Frustrating spins 1/2 on an offset stack of two triangles

All 6 sites have spin s = 1/2. H = Σ J Sᵢ·Sⱼ over 9 bonds:
J = 1 on 1–3, 2–3, 2–4, 3–5, 4–5, 4–6
J = x on 1–2, 3–4, 5–6
As x rises from 0, bound the first point x* at which the ground state's total spin changes.

Bounds are rounded outwards (lower ones down, upper ones up), and the intercepts and slopes of the states' lines are rounded up. Percentages come from the printed bounds.

Write H = A + xB. For x ≤ 0, Lieb–Mattis applies to the sublattices {1,2,5,6} and {3,4}, of spins 4×1/2 = 2 and 2×1/2 = 1, so S = 1. Let E be the lowest energy with S = 1, and F that of the other 3 sectors. Certified diagonalization (<0.1 s) gives, at x = 0:
S | multiplets | energy ≥ | slope ⟨B⟩ ≤
0 | 5 | −2.119 | 0.145
1 | 9 | −2.452 | 0.646
2 | 5 | −0.867 | 0.684
3 | 1 | 1.499 | 0.751

Split B into solvable pieces:
  S₁·S₂ ≥ −(1/2)×(1/2 + 1) = −0.75; likewise S₅·S₆
  S₃·S₄ ≥ −(1/2)×(1/2 + 1) = −0.75
So B ≥ −2×0.75 − 0.75 = −2.25. By Weyl, F ≥ −2.119 − 2.25x while E's state at x = 0 gives E ≤ −2.451 + 0.646x, so x* ≥ 0.332/2.896 ≥ 0.114.

E and F are concave, so they lie above their chords and below their states' lines ⟨A⟩ + x⟨B⟩. The spin holds while one of E's lines is under F's chords, and has changed once one of F's lines is under E's chords. A coarse scan first finds the spin changed at x = 0.5, so start there.
x = 0.5: E ≥ −2.152 with line −2.415 + 0.527x, and F ≥ −2.205 (S = 0) with line −1.935 − 0.537x.
  −2.415 + 0.527x minus F's chord is −0.296 at 0 and 0.0535 at 0.5, so x* ≥ 0.5×0.296/0.3495 ≥ 0.423.
  −1.935 − 0.537x minus E's chord is 0.517 at 0 and −0.0515 at 0.5, so x* ≤ 0.5×0.517/0.5685 ≤ 0.455.
x = 0.44: E ≥ −2.185 with line −2.426 + 0.552x, and F ≥ −2.176 (S = 0) with line −1.981 − 0.439x.
  [0, 0.44] is safe: at worst, at 0.44, −2.183 < −2.176.
  −2.415 + 0.527x minus F's chord is −0.00712 at 0.44 and 0.0535 at 0.5, so x* ≥ 0.44 + 0.06×0.00712/0.06062 ≥ 0.4470.
  −1.981 − 0.439x minus E's chord is 0.01084 at 0.44 and −0.0485 at 0.5, so x* ≤ 0.44 + 0.06×0.01084/0.05934 ≤ 0.4510.
x = 0.453: E ≥ −2.1771 with line −2.4244 + 0.5461x, and F ≥ −2.181 (S = 0) with line −1.9723 − 0.4604x.
  −2.4244 + 0.5461x minus F's chord is −0.008116 at 0.44 and 0.0039833 at 0.453, so x* ≥ 0.44 + 0.013×0.008116/0.0120993 ≥ 0.4487.
  −1.9723 − 0.4604x minus E's chord is 0.010124 at 0.44 and −0.0037612 at 0.453, so x* ≤ 0.44 + 0.013×0.010124/0.0138852 ≤ 0.4495.

So 0.4487 ≤ x* ≤ 0.4495. The width is 0.18% of the lower end, and Weyl's bound reached 25% of that end. To first order in x, S = 0 would cross at (−2.119 + 2.452)/(0.646 − 0.145) ≈ 0.665. Classical spins start to cant near 0.423. Further diagonalization finds a ground state with S = 0 at x = 0.451, 0.5, 1, 1.5, 2, 3, 5 and 10.